The magnetization curve of the spin-(3/2, ½, ½) Heisenberg AB₂ chain

Each cell n ∈ ℤ has spins aₙ, bₙ and cₙ of lengths 3/2, ½ and ½ (ħ = 1), and

H = H₀ − h Sᶻ_total, with H₀ = Σₙ [aₙ·bₙ + aₙ·cₙ + bₙ·aₙ₊₁ + cₙ·aₙ₊₁].

Bound M, the ground state's Sᶻ per cell, for h ≥ 0.

Bounds on energies, M and h are rounded outwards (lower ones down, upper ones up). Widths come from the printed bounds.

Let e(h) be the ground-state energy per cell. At h = 1.6, the translates of

K = 0.25 a₁·b₁ + 0.75 a₂·b₂ + 0.25 a₁·c₁ + 0.75 a₂·c₂ + b₁·a₂ + c₁·a₂ − 0.25 aᶻ₁ − 1.35 aᶻ₂ − bᶻ₁ − 0.6 bᶻ₂ − cᶻ₁ − 0.6 cᶻ₂

add up to H. The lowest sectors of K begin at −4.549 for total Sᶻ = 0 (52 states), −4.8464 for 1 (46), −4.831 for 2 (32) and −4.376 for 3 (17). So e(1.6) ≥ −4.847.

Below, L ≤ e comes in the same way from clusters of up to nine spins, with optimized weights. These are separate certificates, which are not printed, and L(1.6) = −4.719 improves on the bound from K. A matrix-product state with ⟨H₀⟩ ≤ ε and magnetization m (both rounded safely) gives e ≤ U = ε − hm, rounded up. Reversing all spins shows that M ≥ 0 for h > 0. A ground state at h is a trial state at h′, so (h′ − h)M ≤ U(h) − L(h′), and the best h′ on each side gives the last column. A cluster certificate proves M = 2.5 for h > 5.001.

h | ε | m | U | L | proved M
0 | −3.8619 | 0.5 | −3.8619 | −3.925 | within ±0.54
0.4 | −3.8619 | 0.5 | −4.0619 | −4.102 | 0.34 to 0.55
0.8 | −3.8619 | 0.5 | −4.2619 | −4.302 | 0.42 to 0.58
1.2 | −3.8619 | 0.5 | −4.4619 | −4.504 | 0.44 to 0.65
1.6 | −3.8619 | 0.5 | −4.6619 | −4.719 | 0.46 to 0.83
2 | −3.4095 | 0.7546 | −4.9187 | −4.992 | 0.51 to 1.03
2.4 | −2.9704 | 0.9543 | −5.2607 | −5.328 | 0.67 to 1.23
2.8 | −2.4466 | 1.1557 | −5.6825 | −5.756 | 0.88 to 1.41
3.2 | −1.8293 | 1.3614 | −6.1857 | −6.243 | 1.07 to 1.62
3.6 | −1.1289 | 1.5674 | −6.7715 | −6.832 | 1.32 to 1.81
4 | −0.3236 | 1.7794 | −7.4412 | −7.492 | 1.52 to 1.97
4.4 | 0.5575 | 1.9892 | −8.1949 | −8.228 | 1.75 to 2.19
4.8 | 1.6537 | 2.2269 | −9.0354 | −9.067 | 2.01 to 2.42
5.2 | 3 | 2.5 | −10 | −10 | 2.5

The trial energy −3.8619 − 0.5h exceeds L(0) by at most 0.0631 and L(1.6) by at most 0.0571, so 0.5 − 0.0631/h ≤ M ≤ 0.5 + 0.0571/(1.6 − h) in between. For 0.4 ≤ h ≤ 1.2, this keeps M within 0.34 to 0.65, where 1/2 is 1/5 of saturation. The trial state at h = 0 has, averaged over n, ⟨aᶻₙ⟩ = 1.144, ⟨bᶻₙ⟩ = −0.322, ⟨cᶻₙ⟩ = −0.322, ⟨aₙ·bₙ⟩ = −0.966, ⟨aₙ·cₙ⟩ = −0.966, ⟨bₙ·aₙ₊₁⟩ = −0.966 and ⟨cₙ·aₙ₊₁⟩ = −0.966.

At h = 0.8, the rows 0 and 1.6 give (−3.925 + 4.2619)/0.8 ≤ M ≤ (−4.2619 + 4.719)/0.8. That interval depends on the cluster (a run of sites in the order a₁, b₁, c₁, a₂, …) as follows. The row a₁…c₂ beats the −4.847 of K on the same cluster, because K has simple weights in place of the optimal ones.

best of up to three clusters of each length, by the sum of both L | L(0) | L(1.6) | M(0.8) | width, as a part of saturation | time
a₁…a₂ | −4.00001 | −5.152 | 0.32 to 1.12 | 32% | 0.04 s
a₁…b₂ | −4.00001 | −5.024 | 0.32 to 0.96 | 26% | 0.1 s
a₁…c₂ | −4.00001 | −4.818 | 0.32 to 0.70 | 15% | 0.2 s
a₁…a₃ | −3.926 | −4.763 | 0.41 to 0.63 | 8.8% | 0.4 s
a₁…b₃ | −3.926 | −4.762 | 0.41 to 0.63 | 8.8% | 1 s
first table (up to 9 spins) | −3.925 | −4.719 | 0.42 to 0.58 | 6.4% | 2 s

The rounded table can't prove an exactly flat plateau, but it limits how wide one can be. A state of magnetization M has ⟨H₀⟩ ≥ L + hM for every row of the first table. To be a ground state it must lie at or below every trial energy, which is possible only between the fields listed here for chosen values of M.

M | ⟨H₀⟩ ≥ | lowest h | highest h
1/2 | −3.902 | 0 | (−3.4095 + 3.902)/(0.7546 − 0.5) ≤ 1.94
3/2 | −1.432 | (−1.432 + 2.4466)/(1.5 − 1.1557) ≥ 2.94 | (−0.3236 + 1.432)/(1.7794 − 1.5) ≤ 3.97